Ground-state bootstrap of a circuit of five Josephson junctions on three islands

Superconducting islands 1, 2 and 3 and the ground, 0, are joined by the junctions 1–0, 1–2, 1–3 (flux phase π), 2–0 and 3–0. A junction of the default area, 1, has capacitance C and Josephson energy 2, in units of e²/2C. A further capacitance C joins each of 1–2 and 2–3. H = 4nᵀc⁻¹n + V, where c is the capacitance matrix in units of C, nⱼ = −i ∂/∂φⱼ counts Cooper pairs, with no cut-off, and
  V = −2 cos φ₁ − 2 cos φ₂ − 2 cos φ₃ + 2 cos(φ₁ − φ₃) − 2 cos(φ₁ − φ₂).
Bound the ground energy E₀ on both sides.

Bounds, including derived ones, are rounded outwards (lower ones down, upper ones up). Gaps and growth factors come from the printed numbers.

Here c = [4, −2, −1; −2, 4, −1; −1, −1, 3], so the charging energy is (11n₁² + 14n₁n₂ + 12n₁n₃ + 11n₂² + 12n₂n₃ + 12n₃²)/6. The ground state is invariant under (φ₁, φ₂, φ₃) → (−φ₁, −φ₂, −φ₃). For an angle θ, write i[H, θ] = 2κm with [θ, m] = i, and V′ = i[m, V]. The stationarity of m sin tθ is the recursion 2κt⟨m cos tθ m⟩ = ⟨V′ sin tθ⟩ − ½κt³⟨cos tθ⟩. For instance, at t = 1:
  θ = φ₁: κ = 11/6, m = (11n₁ + 7n₂ + 6n₃)/11, V′ = (22 sin φ₁ + 14 sin φ₂ + 12 sin φ₃ − 10 sin(φ₁ − φ₃) + 8 sin(φ₁ − φ₂))/11
    ⟨m cos θ m⟩ = (132 − 121⟨cos φ₁⟩ + 48⟨cos φ₂⟩ − 60⟨cos φ₃⟩ − 132⟨cos 2φ₁⟩ − 84⟨cos(φ₁ + φ₂)⟩ − 72⟨cos(φ₁ + φ₃)⟩ + 72⟨cos(φ₁ − φ₃)⟩ + 84⟨cos(φ₁ − φ₂)⟩ + 60⟨cos(2φ₁ − φ₃)⟩ − 48⟨cos(2φ₁ − φ₂)⟩)/484
  θ = φ₁ − φ₃: κ = 11/6, m = (5n₁ + n₂ − 6n₃)/11, V′ = (10 sin φ₁ + 2 sin φ₂ − 12 sin φ₃ − 22 sin(φ₁ − φ₃) + 8 sin(φ₁ − φ₂))/11
    ⟨m cos θ m⟩ = (−132 + 72⟨cos φ₁⟩ + 60⟨cos φ₃⟩ − 121⟨cos(φ₁ − φ₃)⟩ + 48⟨cos(φ₂ − φ₃)⟩ − 60⟨cos(2φ₁ − φ₃)⟩ − 12⟨cos(φ₁ + φ₂ − φ₃)⟩ − 72⟨cos(φ₁ − 2φ₃)⟩ + 12⟨cos(φ₁ − φ₂ − φ₃)⟩ + 132⟨cos(2φ₁ − 2φ₃)⟩ − 48⟨cos(2φ₁ − φ₂ − φ₃)⟩)/484

For a real periodic F, H is the local energy ε = (H exp F)/exp F plus a positive form in the operators ∂ⱼ − ∂ⱼF. Take
  F = 0.5 cos φ₁ + 0.5 cos φ₂ + 0.4 cos φ₃ − 0.5 cos(φ₁ − φ₃) + 0.7 cos(φ₁ − φ₂)
  ∂₁F = −0.5 sin φ₁ + 0.5 sin(φ₁ − φ₃) − 0.7 sin(φ₁ − φ₂)
  ∂₂F = −0.5 sin φ₂ + 0.7 sin(φ₁ − φ₂)
  ∂₃F = −0.4 sin φ₃ − 0.5 sin(φ₁ − φ₃)
  ε = (−1409 − 1340 cos φ₁ − 1580 cos φ₂ − 1190 cos φ₃ + 275 cos 2φ₁ + 350 cos(φ₁ + φ₂) + 240 cos(φ₁ + φ₃) + 1060 cos(φ₁ − φ₃) − 1630 cos(φ₁ − φ₂) + 275 cos 2φ₂ + 240 cos(φ₂ + φ₃) + 40 cos(φ₂ − φ₃) + 192 cos 2φ₃ − 250 cos(2φ₁ − φ₃) + 280 cos(2φ₁ − φ₂) − 50 cos(φ₁ + φ₂ − φ₃) − 240 cos(φ₁ − 2φ₃) + 50 cos(φ₁ − φ₂ − φ₃) + 280 cos(φ₁ − 2φ₂) + 275 cos(2φ₁ − 2φ₃) − 280 cos(2φ₁ − φ₂ − φ₃) + 392 cos(2φ₁ − 2φ₂))/1200
A sum of squares proves ε ≥ −3.95, so E₀ ≥ −3.95.

At level L, an operator O combines products of up to L of V's exponentials, and of up to L − 1 with one nⱼ. Every state has ⟨O†O⟩ ≥ 0, and the ground state is stationary and has ⟨O†[H, O]⟩ ≥ 0 too. The least and greatest ⟨H⟩ that they allow bound E₀, by exactly checked semidefinite duals. The gap is from the lower bound to the best trial energy, relative to the zero-point energy, E₀ − min V ≈ 3.29.

L | operators | lower, from ⟨O†O⟩ alone | lower | upper | gap | seconds
1 | 14 | −3.90 | −3.69 | none | 0.098 | 0.1
2 | 78 | −3.403 | −3.3749 | −2.05 | 0.0027 | 13

Trial states give E₀ ≤ −2.62 (a product state) and E₀ ≤ −3.3661 (all |nⱼ| ≤ 9). The bootstrap's upper bound can't pass about −3.06, the ground energy with n shifted by (0, 0, 0.5), whose commutators are the same. With constraints left out at level 2:

restriction | lower | distance from the best trial energy grows by
only multiples of one term's angle | −3.390 | ×2.7
no new operator uses φ₁ − φ₃ | −3.388 | ×2.5
no new operator uses φ₁ − φ₂ | −3.399 | ×3.7

The constraints bound other means too. The last two columns are uncertified.

mean of | certified at level 2, with ⟨H⟩ ≤ the trial energy | an optimum of ⟨O†O⟩ ≥ 0 at level 1 | product state
cos φ₁ | [0.613, 0.646] | 0.59 | 0.71
cos(φ₁ − φ₂) | [0.724, 0.745] | 0.73 | 0.52
cos(φ₁ − φ₃) | [−0.216, −0.124] | −0.26 | 0.19
cos φ₂ | [0.675, 0.703] | 0.69 | 0.73

O = −0.3 sin φ₁ − 0.4 sin φ₂ + 0.8 sin φ₃ − sin(φ₁ − φ₃) − 0.6 sin(φ₁ − φ₂) has zero mean, ⟨O[H, O]⟩ ≤ 2.545 and ⟨O²⟩ ≥ 2.157, so E₁ − E₀ ≤ 1.180 (diagonalization gives 0.943). With a flux phase of 0 on junction 1–3 instead, level 2 and a trial state put E₀ in [−5.284, −5.273], lower by at least 1.89. Second-order perturbation theory gives −5.77, which is provably too low. The harmonic approximation min V + ½Σω, with min V ≈ −6.660 and ω ≈ 1.81, 2.82, 3.40, gives −2.645, which is provably too high.